Dicke model of 2 qubits with a direct dipole coupling

N = 2 qubits with Pauli matrices X, Y, Z couple to an untruncated mode through q = a + a† and y = ΣXᵢ/√N. In units of a's quantum,
H = a†a + 0.75ΣZᵢ + 0.3qy − 0.1y².
Enclose the ground energy E over all spin sectors, and ⟨q²⟩.

Bounds and percentage ranges are rounded outwards (lower ends down, upper ends up), and product states' energies are rounded up. Gaps and percentage errors come from the printed numbers.

With |A|² = A†A, a†a = |a − a†|²/4 + q²/4 − 1/2, so the commuting coordinates x = (q, y) have the potential xᵀKx/4, with K = [1, 0.6; 0.6, −0.4]. The qubits' splitting is Δ = 1.5. If their total spin were an oscillator (Holstein–Primakoff), the squared frequencies would be the eigenvalues of diag(1, 1.5)(K + diag(0, 1.5)), so z² − 2.65z + 1.11 = 0 and z ≈ 0.521, 2.13. The unrounded roots estimate E as (Σ√z − 2.5)/2 − 1.5 ≈ −1.65946. A product state with ⟨X⟩ = 0, and each mode in its best Gaussian state, gives E ≤ −1.60000. Ritz's method on 243 permutation-symmetric states about it gives E ≤ −1.64534, a gain of C ≈ 0.0453.

From below, subtract |A|²/4 for one operator A on each mode and each qubit, as if the ground state were a Gaussian in x.
For a: A = (a − a†) + 0.951q + 0.26y. Its commutator leaves (0.951 − 1)/2 = −0.0245.
For a qubit: A = −icY + 1.334(X − y/√2) + (0.308q + 1.145y)/√2. Its own X has the weight 1.334 + (1.145 − 1.334)/2 = 1.2395, so c = 1.5/1.2395 ≈ 1.210165 makes the commutator supply 0.75Z. In the sum over the group, Σ(X − y/√N)² = N − y² and its cross terms cancel, so the group costs 2(c² + 1.334²)/4 ≤ 1.62203.
Let W's rows be the linear forms in x that end each A. What is left of K is
K + diag(0, 1.334²) − WᵀW = [0.000735, 0.00008; 0.00008, 0.000931].
That is positive semidefinite, with the nonzero pivots 7.4e-4, 9.2e-4, so E ≥ −0.0245 − 1.62203 = −1.64653.

With more digits, and with parts of W left out:
restriction | lower bound | gap/C | time
no x in the mode's A (adiabatic) | −2.104 | 10 | 10 ms
W diagonal | −1.952 | 6.8 | 10 ms
no q in the qubits' A | −1.702 | 1.3 | 9 ms
no y in the mode's A | −1.675 | 0.65 | 9 ms
no restriction | −1.64608 | 0.016 | 8 ms
The oscillator estimate is too low by 29% to 32% of C.

Re-optimized squares give H + 0.05q² ≥ −1.59267 and H − 0.01q² ≥ −1.65757. Subtracting E ≤ −1.64534 and dividing shows 1.0534 ≤ ⟨q²⟩ ≤ 1.223 in the ground state, where a's vacuum has 1.

With one thing changed, and C taken afresh in each row:
change | product state's ⟨X⟩ | its energy | oscillator estimate | E | gap/C
mode–qubit couplings × 0.25 | 0 | −1.6000000 | −1.6106321 | [−1.6058422, −1.6058334] | 0.0015
× 0.5 | 0 | −1.600000 | −1.619546 | [−1.613498, −1.613438] | 0.0045
× 0.75 | 0 | −1.60000 | −1.63526 | [−1.62668, −1.62643] | 0.0095
× 1.5 | 0 | −1.6000 | −1.7539 | [−1.7091, −1.7045] | 0.044
× 2 | 0.404 | −1.605 | unstable | [−1.825, −1.803] | 0.11
each N × 4 | 0 | −6.10000 | −6.15946 | [−6.15537, −6.15493] | 0.0080
each N × 20 | 0 | −30.10000 | −30.15946 | [−30.15859, −30.15846] | 0.0022